Where Temple's bound loses for ¹A₁′, ³E′ and ³A₁′ in CH₃⁷⁺ (centred triangle, R = 1 bohr)

Two electrons move in the continuum around fixed nuclei: H(1), H(2) and H(3) form an equilateral triangle, at a distance R from C at its centre, where R = 1. In atomic units Ĥ = h₁ + h₂ + 1/r₁₂, with h = −∇²/2 − 6/r_C − 1/r_H(1) − 1/r_H(2) − 1/r_H(3). Energies omit the nuclear repulsion, 3·6/1 + 3·1/1.732 ≈ 19.732. The point group is D3h, with C at (0, 0, 0), H(1) at (1.00, 0, 0), H(2) at (−0.50, 0.87, 0) and H(3) at (−0.50, −0.87, 0). In each of the sectors ¹A₁′ (totally symmetric), ³E′ (transforming like x) and ³A₁′, the levels are E₀ ≤ E₁ ≤ …, with each multiplet counted once. How is a trial function's residual spread over kinetic energy, and what does weighting it gain?

Bounds are rounded outwards (lower ones and ρ down, upper ones up), and gaps and percentages come from the printed numbers. Gaps, w and w·m are rounded up, and shares of ‖r‖² down.

Certified lower bounds on the levels of h include −21.003 (1a₁′), −7.577 (1e′), −7.341 (2a₁′), −4.442 (2e′), −4.103 (3a₁′), −3.824 (3e′) and −3.641 (4a₁′). Their sums bound the levels of Ĥ, as the repulsion is positive. Bazley's projection, 1/r₁₂ ≥ (Q r₁₂ Q)⁻¹ with Q spanned by the pairs of 43 orbitals, restores part of it:

sector | some low configurations without repulsion | Bazley's E₀ ≥ | Bazley's E₁ ≥
¹A₁′ | (1a₁′)² −42.006, 1a₁′ 2a₁′ −28.344, 1a₁′ 3a₁′ −25.106 | −38.724 | −27.006
³E′ | 1a₁′ 1e′ −28.580, 1a₁′ 2e′ −25.445, 1a₁′ 3e′ −24.827 | −27.256 | −24.585
³A₁′ | 1a₁′ 2a₁′ −28.344, 1a₁′ 3a₁′ −25.106, 1a₁′ 4a₁′ −24.644 | −27.197 | −24.292

For a normalized ψ of K symmetrized correlated Gaussians, λ = ⟨Ĥ⟩ is an upper bound and r = (Ĥ − λ)ψ is the residual. If λ < ρ ≤ E₁, then (Ĥ − E₀)(Ĥ − ρ) ≥ 0, which gives Temple's E₀ ≥ λ − ‖r‖²/(ρ − λ). Even with half its kinetic energy, h is certified to stay above −42. So with T the electrons' kinetic energy and any s > 0, Ĥ + c ≥ (T + s)/2 for c = 84 + s/2. Dividing the product by Ĥ + c discounts the residual's short wavelengths, and gives the weighted bound E₀ ≥ λ − μ(ρ + c)/(ρ − λ) for a certified μ ≥ 2⟨r|(T + s)⁻¹|r⟩. Both norms are rounded up far enough to cover the rounding of λ.

Both norms come from m(t) = ⟨r|exp(−tT)|r⟩, in which kinetic energies above about 1/t are damped: ‖r‖² = m(0), and μ must be at least 2∫exp(−st)m(t)dt over t > 0. That integrand is convex, so trapezoids overestimate it, and any μ ≥ Σ w·m will do. The weight w is exp(−st) times the lengths of the intervals beside t, with 2/s for the unbounded one. Each sector's first table has m for several bases, and that sum for the largest, all rounded up. Its second compares some smaller bases' gaps with their error, estimated by the height δ of their λ above the best one.

¹A₁′ has ρ = −27.006, s = 20 and c = 94:

t | m, K = 8 | m, K = 32 | m, K = 128 | w | w·m
0 | 146 | 26.4 | 5.22 | 1.00×10⁻⁸ | 5.22×10⁻⁸
1×10⁻⁸ | not computed | not computed | 2.02 | 5.00×10⁻⁸ | 1.01×10⁻⁷
5×10⁻⁸ | not computed | not computed | 0.546 | 1.90×10⁻⁷ | 1.04×10⁻⁷
2×10⁻⁷ | not computed | not computed | 0.0875 | 9.50×10⁻⁷ | 8.32×10⁻⁸
1×10⁻⁶ | not computed | 4.08 | 0.0112 | 4.80×10⁻⁶ | 5.38×10⁻⁸
5×10⁻⁶ | not computed | 1.04 | 0.00326 | 1.90×10⁻⁵ | 6.20×10⁻⁸
2×10⁻⁵ | 37.0 | 0.378 | 0.00123 | 9.50×10⁻⁵ | 1.17×10⁻⁷
0.0001 | 12.2 | 0.101 | 0.000445 | 0.000480 | 2.14×10⁻⁷
0.0005 | 4.30 | 0.0229 | 0.000128 | 0.00189 | 2.42×10⁻⁷
0.002 | 1.46 | 0.00624 | 2.99×10⁻⁵ | 0.00913 | 2.73×10⁻⁷
0.01 | 0.221 | 0.00102 | 3.58×10⁻⁶ | 0.0393 | 1.41×10⁻⁷
0.05 | 0.0180 | 7.45×10⁻⁵ | 3.83×10⁻⁷ | 0.0516 | 1.98×10⁻⁸

The sum is at most 1.47×10⁻⁶. With μ = 1.47×10⁻⁶ and λ = −38.40754160 the gap is 1.47×10⁻⁶·66.994/11.40154160 ≤ 0.00000864, against Temple's 5.22/11.40154160 ≤ 0.458. So E₀ ∈ [−38.40755024, −38.40754160].

K | λ | δ | ‖r‖² | μ | Temple gap/δ | weighted gap/δ
2 | −37.649 | 0.759 | 632 | 1.63 | 78 | 14
4 | −38.238 | 0.170 | 394 | 0.396 | 206 | 14
8 | −38.390 | 0.0175 | 146 | 0.0434 | 733 | 15
16 | −38.4059 | 0.00164 | 62.0 | 0.00364 | 3316 | 13
32 | −38.40743 | 0.000112 | 26.4 | 0.000296 | 20674 | 16

³E′ has ρ = −24.585, s = 20 and c = 94:

t | m, K = 8 | m, K = 32 | m, K = 128 | w | w·m
0 | 127 | 25.0 | 5.06 | 2.00×10⁻⁷ | 1.02×10⁻⁶
2×10⁻⁷ | not computed | not computed | 0.457 | 1.00×10⁻⁶ | 4.57×10⁻⁷
1×10⁻⁶ | not computed | not computed | 0.114 | 4.80×10⁻⁶ | 5.48×10⁻⁷
5×10⁻⁶ | not computed | 2.99 | 0.0364 | 1.90×10⁻⁵ | 6.92×10⁻⁷
2×10⁻⁵ | 54.6 | 1.36 | 0.0133 | 9.50×10⁻⁵ | 1.27×10⁻⁶
0.0001 | 18.5 | 0.415 | 0.00439 | 0.000480 | 2.11×10⁻⁶
0.0005 | 5.69 | 0.117 | 0.00149 | 0.00189 | 2.82×10⁻⁶
0.002 | 2.33 | 0.0343 | 0.000566 | 0.00913 | 5.17×10⁻⁶
0.01 | 0.541 | 0.00840 | 0.000147 | 0.0393 | 5.78×10⁻⁶
0.05 | 0.0714 | 0.00155 | 1.81×10⁻⁵ | 0.0516 | 9.34×10⁻⁷

The sum is at most 2.09×10⁻⁵. With μ = 2.09×10⁻⁵ and λ = −27.236212 the gap is 2.09×10⁻⁵·69.415/2.651212 ≤ 0.000548, against Temple's 5.06/2.651212 ≤ 1.91. So E₀ ∈ [−27.236760, −27.236212].

K | λ | δ | ‖r‖² | μ | Temple gap/δ | weighted gap/δ
2 | −26.515 | 0.721 | 365 | 1.25 | 262 | 62
4 | −27.036 | 0.200 | 261 | 0.343 | 532 | 49
8 | −27.193 | 0.0432 | 127 | 0.0737 | 1127 | 45

³A₁′ has ρ = −24.292, s = 20 and c = 94:

t | m, K = 8 | m, K = 32 | m, K = 128 | w | w·m
0 | 122 | 28.0 | 6.19 | 5.00×10⁻⁸ | 3.10×10⁻⁷
5×10⁻⁸ | not computed | not computed | 1.97 | 2.00×10⁻⁷ | 3.94×10⁻⁷
2×10⁻⁷ | not computed | not computed | 0.524 | 9.50×10⁻⁷ | 4.98×10⁻⁷
1×10⁻⁶ | not computed | 9.42 | 0.0721 | 4.80×10⁻⁶ | 3.47×10⁻⁷
5×10⁻⁶ | not computed | 2.53 | 0.0210 | 1.90×10⁻⁵ | 3.99×10⁻⁷
2×10⁻⁵ | 43.1 | 0.828 | 0.00790 | 9.50×10⁻⁵ | 7.51×10⁻⁷
0.0001 | 12.8 | 0.248 | 0.00202 | 0.000480 | 9.70×10⁻⁷
0.0005 | 4.42 | 0.0776 | 0.000484 | 0.00189 | 9.15×10⁻⁷
0.002 | 1.49 | 0.0220 | 0.000137 | 0.00913 | 1.26×10⁻⁶
0.01 | 0.285 | 0.00396 | 2.19×10⁻⁵ | 0.0393 | 8.61×10⁻⁷
0.05 | 0.0456 | 0.000618 | 2.18×10⁻⁶ | 0.0516 | 1.13×10⁻⁷

The sum is at most 6.82×10⁻⁶. With μ = 6.82×10⁻⁶ and λ = −27.183351 the gap is 6.82×10⁻⁶·69.708/2.891351 ≤ 0.000165, against Temple's 6.19/2.891351 ≤ 2.15. So E₀ ∈ [−27.183516, −27.183351].

K | λ | δ | ‖r‖² | μ | Temple gap/δ | weighted gap/δ
1 | −24.428 | 2.76 | 434 | 4.66 | 1156 | 865
2 | −26.613 | 0.570 | 406 | 1.15 | 307 | 61
4 | −27.066 | 0.117 | 187 | 0.138 | 576 | 30
8 | −27.157 | 0.0264 | 122 | 0.0482 | 1613 | 44

At most 2.72 m(t) of ‖r‖² can lie at kinetic energies T < 1/t, so the rest lies higher. That share is shown for the largest basis, using a lower bound on its ‖r‖². The table also gives the factors by which the error and the two norms fall as K grows, and the enclosure's width relative to the ionization energy (the ion's ground energy, from a separate trial function, less this level's upper bound: −21.000 + 38.407 = 17.407 for ¹A₁′, −21.000 + 27.236 = 6.236 for ³E′, −21.000 + 27.183 = 6.183 for ³A₁′).

sector | share of ‖r‖² | K | δ falls by | μ by | ‖r‖² by | width | seconds for the largest basis
¹A₁′ | 1 − 2.72·0.546/5.21 ≥ 71% at T > 20000000 | 8 → 32 | 156 | 147 | 5.5 | 0.000050% | 53
³E′ | 1 − 2.72·0.457/5.05 ≥ 75% at T > 5000000 | 2 → 8 | 17 | 17 | 2.9 | 0.0088% | 65
³A₁′ | 1 − 2.72·0.524/6.18 ≥ 76% at T > 5000000 | 2 → 8 | 22 | 24 | 3.3 | 0.0027% | 66